A lower bound worked in full for H₂NSH⁺ with N–S at 2.4 Å, (3e, 3o)

The model geometry is planar Cs, with these bond lengths in Å: N–S 1.63; N–H1 1.02; N–H2 1.02; S–H3 1.35. Angles: H1–N–S 118°, H2–N–S 124°, H3–S–N 97°. Dihedral: H1–N–S–H3 180°. From there N–S is set to 2.4 Å, the pieces moving rigidly. H is the Coulomb Hamiltonian of 3 electrons in the 3 natural orbitals of a ²A″ CASSCF/cc-pVDZ solution, with 11 inner orbitals (9 a′, 2 a″) kept full.

Orbitals (Cs labels; main atomic weights):
1 (a′): σ(N–S); N 2p 56%, S 3p 28%
2 (a″): N 2pπ
3 (a′): σ*(N–S); S 3p 67%, N 2p 20%

With E_pq = Σ_σ a†_pσ a_qσ, and leaving out the constant energy of the nuclei and inner orbitals, H = Σ h_pq E_pq + ½ Σ (pq|rs)(E_pq E_rs − δ_qr E_ps). The integrals below, rounded to whole millihartrees (mEh), define this finite model, whose lower bounds say nothing about the continuum. Those not related to them by permutation symmetry are zero.
h₁₁ = −1802, h₂₂ = −1808, h₃₃ = −1330, h₁₃ = −349
(11|11) = 528, (22|22) = 704, (33|33) = 471, (11|22) = 509, (11|33) = 463, (22|33) = 418
(12|12) = 37, (13|13) = 162, (23|23) = 21
(11|13) = 137, (12|23) = 26, (13|22) = 200, (13|33) = 55

Enclose its lowest doublet energy E by a trial state and a certificate short enough to check.

Energy bounds are rounded outwards (lower ones down, upper ones up), and floors on eigenvalues and the certificate's constant are rounded down. Gaps come from the printed energies.

The determinant Φ with occupations |210⟩ has E₀ = 2h₁₁ + h₂₂ + (11|11) + 2(11|22) − (12|12) = −3903. These orthogonal functions have its spin:
E₃₁²Φ/2, with coupling to Φ (13|13) = 162, lies −2h₁₁ + 2h₃₃ − (11|11) + (33|33) − 2(11|22) + 2(22|33) + (12|12) − (23|23) = 721 above it
E₂₁E₃₂Φ, with squared norm 2 and coupling to Φ −h₁₃ − (11|13) + 2(12|23) − (13|22) = 64
On Φ and these, H − E₀ has the lower triangle [0; 162, 721; 64, 68, 597]. The coefficients 1, −0.21, −0.07 give E ≤ −3903 − 40.2794/1.0539 ≤ −3941.21. Full CI, which is numerically exact, gives E ≤ −3943.236, so the correlation energy E₀ − E is 40.236 mEh.

On 3 electrons, H is a sum over pairs of K = (h + h′)/2 + v, where h and h′ act on the pair's two electrons and v is their repulsion. A doublet has on average 1.5 singlet and 1.5 triplet pairs. Each costs at least K's lowest eigenvalue for its spin (the D condition). The normalized pair 11 has 2×(−1802)/2 + 528 = −1274.0, and 12 has (−1802 − 1808)/2 + 509 ± 37. Here are K's blocks, as rounded lower triangles, each with a floor on its eigenvalues that was proved by exact elimination.
Singlet 11, 13, 22, 33: [−1274.0; −53.0, −941.0; 37.0, 36.8, −1104.0; 162.0, −169.0, 21.0, −859.0] ≥ −1333.3
Singlet 12, 23: [−1259.0; 51.5, −1130.0] ≥ −1277.1
Triplet 12, 23: [−1333.0; 0.5, −1172.0] ≥ −1333.1
Triplet 13: −1265.0
So E ≥ −1.5×1333.3 − 1.5×1333.1 = −3999.6, a gap of 140% of the correlation energy.

Holes give the Q condition. The full shell has the Fock elements F₁₁ = −1802 + 528 + 2×509 − 37 + 2×463 − 162 = 471, F₂₂ = −1808 + 704 + 2×509 − 37 + 2×418 − 21 = 692, F₃₃ = −1330 + 471 + 2×463 − 162 + 2×418 − 21 = 720 and F₁₃ = 217, and the energy tr(h + F) = −3057. Its 3 holes have −F for h and the same repulsion, and form 1.5 singlet and 1.5 triplet pairs.
Singlet 11, 13, 22, 33: [57.0; 40.3, 29.5; 37.0, 36.8, 12.0; 162.0, −75.7, 21.0, −249.0] ≥ −339.2
Singlet 12, 23: [−35.5; 117.5, −267.0] ≥ −316.2
Triplet 12, 23: [−109.5; −65.5, −309.0] ≥ −328.6
Triplet 13: −294.5
So E ≥ −3057 − 1.5×339.2 − 1.5×328.6 = −4058.7, a gap of 287%.

Subtracting squares first does better. Let γ_pq = ⟨E_pq⟩ and Γ_pq,rs = Σ_στ ⟨a†_pσ a†_qτ a_sτ a_rσ⟩ = Γ_qp,sr = Γ_rs,pq in a real state, so that ⟨H⟩ = Σ h_pq γ_pq + ½ Σ (pr|qs) Γ_pq,rs. ‖B‖² is ⟨B†B⟩ summed over any spin components, P†_pq = a†_p↑a†_q↓ + a†_q↑a†_p↓ (one term if p = q), and σ_pq = a†_p σ a_q with Pauli's matrices.
s₁ = ‖σ₁₃ − 0.22σ₃₁ − 0.14σ₂₂ + 0.08σ₁₁‖² = 0.1644γ₁₁ + 0.0588γ₂₂ + 3γ₃₃ + 0.48γ₁₃ − 0.0192Γ₁₁,₁₁ + 0.0224Γ₁₂,₁₂ + 0.0448Γ₁₂,₂₁ − 2.0968Γ₁₃,₁₃ − 1.0484Γ₁₃,₃₁ − 0.0588Γ₂₂,₂₂ − 0.3744Γ₁₁,₁₃ + 1.32Γ₁₁,₃₃ + 0.4368Γ₁₂,₂₃ + 0.2184Γ₁₂,₃₂
s₂ = ‖P†₁₂ + 0.27P†₂₃‖² = 2.1458 − γ₁₁ − 1.0729γ₂₂ − 0.0729γ₃₃ − 0.54γ₁₃ + Γ₁₂,₁₂ + Γ₁₂,₂₁ + 0.0729Γ₂₃,₂₃ + 0.0729Γ₂₃,₃₂ + 0.54Γ₁₂,₂₃ + 0.54Γ₁₂,₃₂
s₃ = ‖P†₂₂ + 0.97P†₁₁ + 0.22P†₃₃‖² = 1.9893 − 0.9409γ₁₁ − γ₂₂ − 0.0484γ₃₃ + 0.47045Γ₁₁,₁₁ + 0.5Γ₂₂,₂₂ + 0.0242Γ₃₃,₃₃ + 0.97Γ₁₁,₂₂ + 0.2134Γ₁₁,₃₃ + 0.22Γ₂₂,₃₃
s₄ = ‖σ₁₁ − 0.08σ₁₃ + 0.02σ₂₂ + 0.01σ₃₁‖² = 3.0003γ₁₁ + 0.0012γ₂₂ + 0.0192γ₃₃ − 0.48γ₁₃ − 3Γ₁₁,₁₁ − 0.04Γ₁₂,₁₂ − 0.08Γ₁₂,₂₁ − 0.013Γ₁₃,₁₃ − 0.0065Γ₁₃,₃₁ − 0.0012Γ₂₂,₂₂ + 0.42Γ₁₁,₁₃ + 0.0048Γ₁₁,₃₃ + 0.0056Γ₁₂,₂₃ + 0.0028Γ₁₂,₃₂

In ⟨H⟩ − 99.8s₁ − 13.5s₂ − 32.6s₃ − 4.4s₄, these coefficients change:
constant: −2.1458×13.5 − 1.9893×32.6 ≥ −93.82
γ₁₁: −1802 − 0.1644×99.8 + 13.5 + 0.9409×32.6 − 3.0003×4.4 ≈ −1787.44
γ₂₂: −1808 − 0.0588×99.8 + 1.0729×13.5 + 32.6 − 0.0012×4.4 ≈ −1766.79
γ₃₃: −1330 − 3×99.8 + 0.0729×13.5 + 0.0484×32.6 − 0.0192×4.4 ≈ −1626.92
γ₁₃: −698 − 0.48×99.8 + 0.54×13.5 + 0.48×4.4 ≈ −736.5
Γ₁₁,₁₁: 264 + 0.0192×99.8 − 0.47045×32.6 + 3×4.4 ≈ 263.78
Γ₁₂,₁₂: 509 − 0.0224×99.8 − 13.5 + 0.04×4.4 ≈ 493.44
Γ₁₂,₂₁: 37 − 0.0448×99.8 − 13.5 + 0.08×4.4 ≈ 19.38
Γ₁₃,₁₃: 463 + 2.0968×99.8 + 0.013×4.4 ≈ 672.32
Γ₁₃,₃₁: 162 + 1.0484×99.8 + 0.0065×4.4 ≈ 266.66
Γ₂₂,₂₂: 352 + 0.0588×99.8 − 0.5×32.6 + 0.0012×4.4 ≈ 341.57
Γ₂₃,₂₃: 418 − 0.0729×13.5 ≈ 417.02
Γ₂₃,₃₂: 21 − 0.0729×13.5 ≈ 20.02
Γ₃₃,₃₃: 235.5 − 0.0242×32.6 ≈ 234.71
Γ₁₁,₁₃: 274 + 0.3744×99.8 − 0.42×4.4 ≈ 309.52
Γ₁₁,₂₂: 37 − 0.97×32.6 ≈ 5.38
Γ₁₁,₃₃: 162 − 1.32×99.8 − 0.2134×32.6 − 0.0048×4.4 ≈ 23.29
Γ₁₂,₂₃: 52 − 0.4368×99.8 − 0.54×13.5 − 0.0056×4.4 ≈ 1.09
Γ₁₂,₃₂: 400 − 0.2184×99.8 − 0.54×13.5 − 0.0028×4.4 ≈ 370.9
Γ₂₂,₃₃: 21 − 0.22×32.6 ≈ 13.83
Sharing each, unrounded, among its equal moments gives new integrals, and a new K.
Singlet 11, 13, 22, 33: [−1259.88; −41.53, −768.20; 5.38, 36.77, −1083.64; 23.29, −182.61, 13.83, −1157.50] ≥ −1265.01
Singlet 12, 23: [−1264.29; 1.87, −1259.82] ≥ −1264.98
Triplet 12, 23: [−1303.05; −0.78, −1299.86] ≥ −1303.24
Triplet 13: at least −1301.52
So E ≥ −93.82 − 1.5×1265.01 − 1.5×1303.24 ≥ −3946.20, a gap of 7.4%, and with the short trial state −3946.20 ≤ E ≤ −3941.21.

What each square buys, with the weights optimized afresh each time:
square | E ≥ with those up to it | E ≥ with all but it
s₁ | −3961.9 | −3968.5
s₂ | −3951.6 | −3950.4
s₃ | −3947.6 | −3951.6
s₄ | −3946.2 | −3947.6

A semidefinite program over all squares of aa, a†a† and a†a (DQG) certifies −3945.013 (a gap of 4.4%, in 0.01 s). Adding T1 and T2′, the sums of two squares of cubic operators whose three-electron terms cancel, gives −3943.237 (exact but for rounding).